Slowest relaxation of a stirred mixture of 3 species

N particles react by
2A ⇌ A + B, k = 2 forward, 2 back
A + B ⇌ A + C, k = 3 forward, 1 back
at rates k·nn′/N, or k·n(n − 1)/N for like reactants. Bound the master equation's least nonzero decay rate Δ, over all compositions, as N → ∞.

All bounds are rounded outwards (lower ones down, upper ones up). The percentage width comes from the printed bounds.

Write dp/dt = −Hp/N. Detailed balance holds at A:B:C = 1:1:3, so H is similar to a sum of positive terms hᵢⱼ, one for each pair of particles. Two particles: H = [[4,−2,0], [−4,5,−1], [0,−3,1]] on AA,AB,AC; and H = 0 on any other pair. So a pair term has norm at most 7.646.

Upper bounds. The fractions obey a′ = −2a² + 2ab, b′ = 2a² − 5ab + ac, c′ = 3ab − ac. Near an equilibrium, linear observables are eigenfunctions up to an error of order 1/√N, so each nonzero eigenvalue x of the linearized dynamics is at least Δ. Among the species present, its matrix is minus the Jacobian. For absent species it is instead minus the rate matrix of one such particle in that background, which counts as lost when a reaction leaves two of them. For example, by composition A:B:C,
0:1:0 has [[5,0,0], [0,0,0], [0,0,0]], x²(x − 5) = 0, so Δ ≤ 5.
0:0:1 has [[1,0,0], [0,0,0], [0,0,0]], x²(x − 1) = 0, so Δ ≤ 1.
0:1:3 has [[1,0,0], [0,0,0], [0,0,0]]/2, x²(2x − 1) = 0, so Δ ≤ 1/2.
1:1:3 has [[2,−2,0], [−2,5,−1], [0,−3,1]]/5, x(5x² − 8x + 2) = 0, so Δ ≤ (4 − √6)/5 ≤ 0.3102.

Lower bounds. H² sums products of pair terms that coincide (≥ 0), share one particle (T) or are disjoint (R ≥ 0). If T + tR ≥ κH for n particles and some fixed t, averaging over the n-subsets of N particles gives T + tR(n − 3)/(N − 3) ≥ κH(N − 2)/(n − 2). For large N the left side is at most H², so Δ ≥ κ/(n − 2). For n = 3, κ is the least generalized eigenvalue away from the zero mode. On the class of connected states on which H acts:
AAA,AAB,AAC,ABB,ABC,ACC: H = [[12,−4,0,0,0,0], [−12,14,−2,−4,0,0], [0,−6,6,0,−2,0], [0,−4,0,10,−1,0], [0,0,−4,−6,6,−2], [0,0,0,0,−3,2]], T = [[120,−68,4,16,0,0], [−204,176,−28,−60,6,0], [36,−84,24,36,−6,0], [48,−60,12,50,−10,2], [0,36,−12,−60,16,−4], [0,0,0,18,−6,2]], κ(2κ⁴ − 47κ³ + 314κ² − 662κ + 168) = 0, κ = 0
That proves nothing.

Lower bounds on Δ as n grows. Knabe's version uses only the n-particle gap ε and the pair term's norm, and the other columns are κ/(n − 2):
n | largest matrix | gap ε of H ≥ | Knabe (ε − 7.646)/(n − 2) | t = 0 | t = 1 | t = 100 | seconds
3 | 6 | 2.422 | none | none | none | none | 0.01
4 | 10 | 2.493 | none | 0.000978 | 0.00484 | 0.0213 | 0.01
5 | 15 | 2.567 | none | 0.00184 | 0.00958 | 0.0422 | 0.01
7 | 28 | 2.728 | none | 0.00332 | 0.0188 | 0.0819 | 0.02
10 | 55 | 3.005 | none | 0.00507 | 0.0322 | 0.135 | 0.03
15 | 120 | 3.578 | none | 0.00721 | 0.0539 | 0.207 | 0.09
25 | 325 | 5.206 | none | 0.00997 | 0.0954 | 0.284 | 0.9

So 0.284 ≤ Δ ≤ 0.3102, a width of 8.4% of the upper bound. A worst state (uncertified) at n = 25, t = 100 has mean composition 16:18:66%, against 20:20:60% for the best equilibrium above.